Enclosing the natural occupation numbers of triplet m-quinomethane

m-Quinomethane, C₇H₆O, is the planar ring C(O)–CH–C(CH₂)–CH–CH–CH, numbered 1 to 6 in that order, with O7 on C1 and C8 on C3. The ring atoms lie on a circle in the yz plane, with z pointing from its centre to C1 and numbers increasing from +z towards +y, and outside bonds are radial (120° angles within substituents). It has C1–C2 = 1.45, C2–C3 = 1.42, C3–C4 = 1.44, C4–C5 = 1.40, C5–C6 = 1.39, C6–C1 = 1.46, C1–O7 = 1.25, C3–C8 = 1.41 and C–H = 1.09 Å. Ĥ is the Coulomb Hamiltonian of 8 π electrons (48 more are frozen) in 8 orbitals: π₁² π₂² π₃² π₄¹ π₅¹ of Hartree–Fock (ROHF) in cc-pVDZ, and the 3 virtual π combinations closest to the STO-3G space. Its rounded integrals define a finite-basis problem, not the continuum one. Energies are in mEh, with totals counted from E(ROHF) = −343.374 Eh. The spin-averaged Fock levels are π₁ −548 (30% on C1), π₂ −461 (29% on O7), π₃ −386 (32% on C5), π₄ −162 (34% on C2), π₅ −119 (67% on C8), π₆ 244 (37% on C5), π₇ 281 (29% on C3) and π₈ 448. Percentages are uncertified weights of orbitals on atoms and, below, of vectors in excitations i → a of the ROHF determinant (only the largest are listed).

ψ is the lowest of 2352 ³A′ states (in Cs), and n₁ ≥ … ≥ n₈ are the eigenvalues of its spin-summed one-electron density matrix. Given sharp floors L under its energy and β under the next level, bound them from the energies E and occupations of trial states φ: configuration interaction truncated by excitation rank. Bounds are rounded outwards. Widths are taken from the printed bounds; other table entries, intermediate steps and diagnostics use unrounded values.

As an exception, sums of occupations come from their rounded bounds. The margin (±) from Weyl's inequality is rounded up.

The second ³A′ level (58% π₃ → π₄), rounded down, is β = 30. A verified Cholesky factorization of Ĥ − β plus a rank-one term proves that only ψ lies below it (this step needs the whole matrix, and is not timed below). A converged Temple bound gives L ≈ −96.42645. By Eckart, the angle between φ and ψ has sin²θ ≤ (E − L)/(β − L). Half of any orbital's occupation is a probability, sin²α, and no measurement separates two states by more than their angle, so α moves by at most θ. By min–max this holds for each n_k.

CISDT lies 2.1114 above L, so θ ≤ arcsin √(2.1114/126.426) ≈ 0.1296. Its n₆ = 0.0854 has α = 0.2082, so ψ's lies between 2 sin²(0.2082 − θ) and 2 sin²(0.2082 + θ), in [0.012, 0.220]. Its n₃ = 1.9143 has α = 1.3623, so ψ's lies between 2 sin²(1.3623 − θ) and 2 sin²(1.3623 + θ), in [1.779, 1.988]. Weyl's inequality with the trace distance gives only n₆ = 0.0854 ± 0.259, which does not even prove it positive. The last column divides by the uncertified true n₆ = 0.0909.
φ | dimension | ms to find φ | E − L | θ ≤ | true θ (uncertified) | n₃ of φ | of ψ | n₆ of φ | of ψ | width/n₆
ROHF | 1 | <0.1 | 96.4 | 1.07 | 0.41 | 2 | [0.474, 2] | 0 | [0, 1.526] | 17
CIS | 40 | 0.6 | 59.7 | 0.758 | 0.28 | 1.9629 | [0.784, 2] | 0.0369 | [0, 1.215] | 13
CISD | 352 | 10 | 7.56 | 0.247 | 0.088 | 1.9270 | [1.638, 2] | 0.0727 | [0, 0.361] | 4.0
CISDT | 1172 | 310 | 2.11 | 0.130 | 0.038 | 1.9143 | [1.779, 1.988] | 0.0854 | [0.012, 0.220] | 2.3
CISDTQ | 2000 | 2200 | 0.122 | 0.0311 | 0.0076 | 1.9093 | [1.881, 1.934] | 0.0905 | [0.066, 0.119] | 0.58
CISDTQ5 | 2315 | 3400 | 0.0139 | 0.0106 | 0.0023 | 1.9089 | [1.899, 1.918] | 0.0909 | [0.082, 0.100] | 0.20

With CISDTQ5's θ ≤ 0.0106:
occupation | φ's natural orbital | in φ | α | in ψ
n₁ | 94% π₁ | 1.9535 | 1.4178 | [1.947, 1.960]
n₂ | 93% π₂ | 1.9230 | 1.3734 | [1.914, 1.931]
n₃ | 98% π₃ | 1.9089 | 1.3558 | [1.899, 1.918]
n₄ | 99% π₄ | 1.0065 | 0.7886 | [0.985, 1.028]
n₅ | 98% π₅ | 0.9993 | 0.7851 | [0.978, 1.021]
n₆ | 85% π₆ | 0.0909 | 0.2148 | [0.082, 0.100]
n₇ | 84% π₇ | 0.0769 | 0.1974 | [0.069, 0.086]
n₈ | 100% π₈ | 0.0408 | 0.1434 | [0.035, 0.047]

The weak occupations, from n₆ on, add up to [0.186, 0.233], while 8 less the others gives [0.14, 0.28]. Between 0.02 and 1.98, a common rule for choosing active orbitals, lie n₁ to n₈, and provably no others. Lowering L by 0.1 would widen n₆ to [0.067, 0.118], by 1 to [0.031, 0.180] and by 10 to [0, 0.442].